Testing six moments of two qubits

X, Y, Z are Pauli matrices. Does any state have these means?
  (a) ⟨X₁⟩ = 1, ⟨Z₁⟩ = 0, ⟨Z₂⟩ = 0.6, ⟨X₁Z₂⟩ = 0.7, ⟨Z₁X₂⟩ = 0, ⟨Z₁Z₂⟩ = 0.2
  (b) ⟨X₁⟩ = −0.8, ⟨Z₁⟩ = 0.7, ⟨Z₂⟩ = −0.2, ⟨X₁Z₂⟩ = 0.1, ⟨Z₁X₂⟩ = −0.6, ⟨Z₁Z₂⟩ = −0.2
  (c) ⟨X₁⟩ = 0.2, ⟨Z₁⟩ = −0.1, ⟨Z₂⟩ = 0, ⟨X₁Z₂⟩ = 0.8, ⟨Z₁X₂⟩ = −0.8, ⟨Z₁Z₂⟩ = −0.6
  (d) ⟨X₁⟩ = 0.8, ⟨Z₁⟩ = 0, ⟨Z₂⟩ = −0.8, ⟨X₁Z₂⟩ = −1, ⟨Z₁X₂⟩ = 0.8, ⟨Z₁Z₂⟩ = 0

(a) For A = x₁ + x₂·Z₁ + x₃·Z₁Z₂ + x₄·iY₁Z₂ + x₅·iY₂ with real x, every state has ⟨A†A⟩ = xᵀMx ≥ 0. Here Mᵢⱼ is the real part of ⟨Oᵢ†Oⱼ⟩, for the operators O in A:
  M₁₁ = 1; M₁₂ = ⟨Z₁⟩; M₁₃ = ⟨Z₁Z₂⟩; M₁₄ = 0; M₁₅ = 0
  M₂₂ = 1; M₂₃ = ⟨Z₂⟩; M₂₄ = ⟨X₁Z₂⟩; M₂₅ = 0
  M₃₃ = 1; M₃₄ = ⟨X₁⟩; M₃₅ = ⟨Z₁X₂⟩
  M₄₄ = 1; M₄₅ = 0
  M₅₅ = 1
With the given numbers, M = [[1, 0, 0.2, 0, 0], [0, 1, 0.6, 0.7, 0], [0.2, 0.6, 1, 1, 0], [0, 0.7, 1, 1, 0], [0, 0, 0, 0, 1]]. No principal 2 × 2 minor is negative. Completing squares,
  10xᵀMx = 10x₅² + (2/5)(5x₁ + x₃)² + (1/10)(10x₂ + 6x₃ + 7x₄)² + (1/150)(30x₃ + 29x₄)² − (38/75)x₄².

The squared forms are independent, so a negative coefficient makes xᵀMx negative for some x, and no state has these means. For example, A = 1 − 3Z₁Z₂ + 3iY₁Z₂ demands 19 − 6⟨Z₁Z₂⟩ − 18⟨X₁⟩ ≥ 0, but 19 − 6·0.2 − 18 = −0.2.

(b) With the given numbers, M = [[1, 0.7, −0.2, 0, 0], [0.7, 1, −0.2, 0.1, 0], [−0.2, −0.2, 1, −0.8, −0.6], [0, 0.1, −0.8, 1, 0], [0, 0, −0.6, 0, 1]]. Completing squares,
  10xᵀMx = (2/5)(−3x₃ + 5x₅)² + (1/10)(10x₁ + 7x₂ − 2x₃)² + (1/10)(x₂ − 8x₃ + 10x₄)² + (1/125)(25x₂ + x₃)² − (51/125)x₃².

No state has these means: A = 1 + 4Z₁Z₂ + 3iY₁Z₂ + 2iY₂ demands 30 + 8⟨Z₁Z₂⟩ + 24⟨X₁⟩ + 16⟨Z₁X₂⟩ ≥ 0, but 30 + 8·(−0.2) + 24·(−0.8) + 16·(−0.6) = −0.4.

(c) With the given numbers, M = [[1, −0.1, −0.6, 0, 0], [−0.1, 1, 0, 0.8, 0], [−0.6, 0, 1, 0.2, −0.8], [0, 0.8, 0.2, 1, 0], [0, 0, −0.8, 0, 1]]. Completing squares,
  10xᵀMx = (2/5)(−4x₃ + 5x₅)² + (2/5)(4x₂ + x₃ + 5x₄)² + (1/20)(−15x₁ − 4x₂ + 8x₃)² + (2/35)(−10x₁ + 7x₂)² − (195/28)x₁².

No state has these means: A = 1 + Z₁ + 2Z₁Z₂ − iY₁Z₂ + iY₂ demands 8 + 2⟨Z₁⟩ + 4⟨Z₁Z₂⟩ + 4⟨Z₂⟩ − 2⟨X₁Z₂⟩ − 4⟨X₁⟩ + 4⟨Z₁X₂⟩ ≥ 0, but 8 + 2·(−0.1) + 4·(−0.6) − 2·0.8 − 4·0.2 + 4·(−0.8) = −0.2.

(d) With the given numbers, M = [[1, 0, 0, 0, 0], [0, 1, −0.8, −1, 0], [0, −0.8, 1, 0.8, 0.8], [0, −1, 0.8, 1, 0], [0, 0, 0.8, 0, 1]]. Completing squares,
  5xᵀMx = 5x₁² + (1/5)(4x₃ + 5x₅)² + (1/5)(5x₂ − 4x₃ − 5x₄)² − (7/5)x₃².

No state has these means: A = Z₁ + 2Z₁Z₂ − iY₁Z₂ − iY₂ demands 7 + 4⟨Z₂⟩ − 2⟨X₁Z₂⟩ − 4⟨X₁⟩ − 4⟨Z₁X₂⟩ ≥ 0, but 7 + 4·(−0.8) − 2·(−1) − 4·0.8 − 4·0.8 = −0.6.